Ground state of 30 particles with the Yukawa repulsion exp(−3r)/r in a hard-walled disc

30 identical classical particles are confined to the disc ρ ≤ 1 in 2 dimensions. Each of the 435 pairs adds v = exp(−3r)/r, with r the straight-line distance. Enclose the lowest energy E₀ over all configurations.

Bounds are rounded outwards (lower ones down, upper ones up). Gaps come from the printed bounds.

The tangent in r² at r = 1.44 gives v ≥ 0.033803 − 0.011848r² (rounded outwards). All points lie in a ball of squared radius 1, so Σ_pairs r² ≤ 900, and E₀ ≥ 4.0. A regular 30-gon at ρ = 1 has the distances 0.209, 0.416, 0.618, 0.813, 1, 1.176, 1.338, 1.486, 1.618, 1.732, 1.827, 1.902, 1.956, 1.989, 2. Unrounded, they give v = 2.555, 0.6908, 0.2534, 0.1071, 0.04979, 0.02501, 0.01349, 0.007788, 0.004818, 0.003197, 0.002279, 0.001748, 0.001445, 0.001288, 0.001239, so E₀ ≤ 111.6.

The best of 600 numerical descents (one mirror line), with its particles grouped by ρ, and with distances and energies from the unrounded positions:
particles | ρ | azimuths φ (°) | nearest r | Σv within
3 | 0.24 | 79 199 318 | 0.39 | 2.067
8 | 0.57 to 0.63 | 19 63 110 153 199 244 288 335 | 0.39 to 0.43 | 5.481
19 | 1 | 0 19 38 56 76 95 114 133 151 170 189 209 227 246 265 284 303 322 341 | 0.327 | 27.542
Pairs between rows add 8.259 (1 with 2), 3.403 (1 with 3), 20.919 (2 with 3). The total, verified and rounded up, gives E₀ ≤ 67.68.

Let K(x, x′) = Σ_m K_m(ρ, ρ′) cos m(φ − φ′). If each K_m is a positive semidefinite form in a few functions of ρ, then Σ_ij K, with i = j included, is a sum of squares. Subtracting it and sharing the one-body terms among the pairs gives E₀ ≥ 435 min [v − 2K(x, x′) + W(x) + W(x′)] with W = −K(x, x)/29. With functions adapted to the trial configuration above, a semidefinite program picks K at sampled positions, and the minimum is then bounded rigorously on small cells that cover all positions. Its dual, the relaxed optimum, is a pair distribution that no configuration need have. The table gives its (uncertified) particle count and mean ρ in zones cut midway between the rows above. Gaps are relative to 30a|v′(a)| = 68.1, with a = 0.327 the median nearest distance.
functions for m = 0, 1, … | relaxed optimum | lower bound | gap | seconds
4 2 2 1 1 1 | 4.25 at 0.39, 0.54 at 0.49, 25.21 at 1 | 41.1 | 39% | 7.5
5 3 3 2 2 2 1 1 | 2.81 at 0.34, 3.46 at 0.49, 23.73 at 1 | 54.7 | 19% | 8.2
6 5 4 4 3 3 3 2 2 2 1 1 1 | 1.8 at 0.18, 7.66 at 0.55, 20.54 at 1 | 65.86 | 2.7% | 8.8
9 7 6 6 6 5 5 4 4 3 3 3 2 2 2 1 1 1 1 | 2.31 at 0.21, 8.27 at 0.58, 19.42 at 1 | 67.52 | 0.23% | 18
11 9 9 8 8 8 7 7 6 6 5 5 4 4 4 3 3 3 2 2 2 1 1 1 1 1 | 2.32 at 0.21, 8.26 at 0.58, 19.42 at 1 | 67.53 | 0.22% | 30

A harmonic costs nothing on a thin ring where its own sum vanishes. On the trial's largest row, the unrounded angles give Σ_ij cos m(φ − φ′) = 1×10⁻⁵, 3×10⁻⁵, 0.01, 1×10⁻⁶, 0.01, 4×10⁻⁵, 4×10⁻⁶, 0.03, 5×10⁻⁵, 5×10⁻⁵, 0.06, 8×10⁻⁶, 0.0002, 0.06 for m = 1 to 14. Of the best kernel's gap of 0.15 (with shares from unrounded values), 24% is the trial's Σ_ij K, led by m = 0 (9%), m = 8 (4%) and m = 6 (3%). Passing from sampled positions to whole cells loses 49%, and the rest is pairs above the minimum.

The number n of particles with ρ < 0.40625 is 3 in the trial and 2.32 in the best kernel's relaxed optimum. Once n is fixed, pairs with two, one or no particles there can have separate minima. For n = 3 a new kernel gives 3 × 0.17259 + 81 × 0.15877 + 351 × 0.1544 ≥ 67.57. One more kernel is made for n = 0 to 2 together and one for n = 4 to 30 together (52 s in all), and each n takes the best bound from any kernel, the earlier ones included:
n | E, at least
0 | 67.74
1 | 67.66
2 | 67.55
3 | 67.57
4 | 67.78
5 | 68.05
6 to 30 | 68.33
Bounds above 67.68 rule out all but n = 1 to 3 for a ground state. In all, 67.55 ≤ E₀ ≤ 67.68, a gap of 0.19% against the tangent's 94%.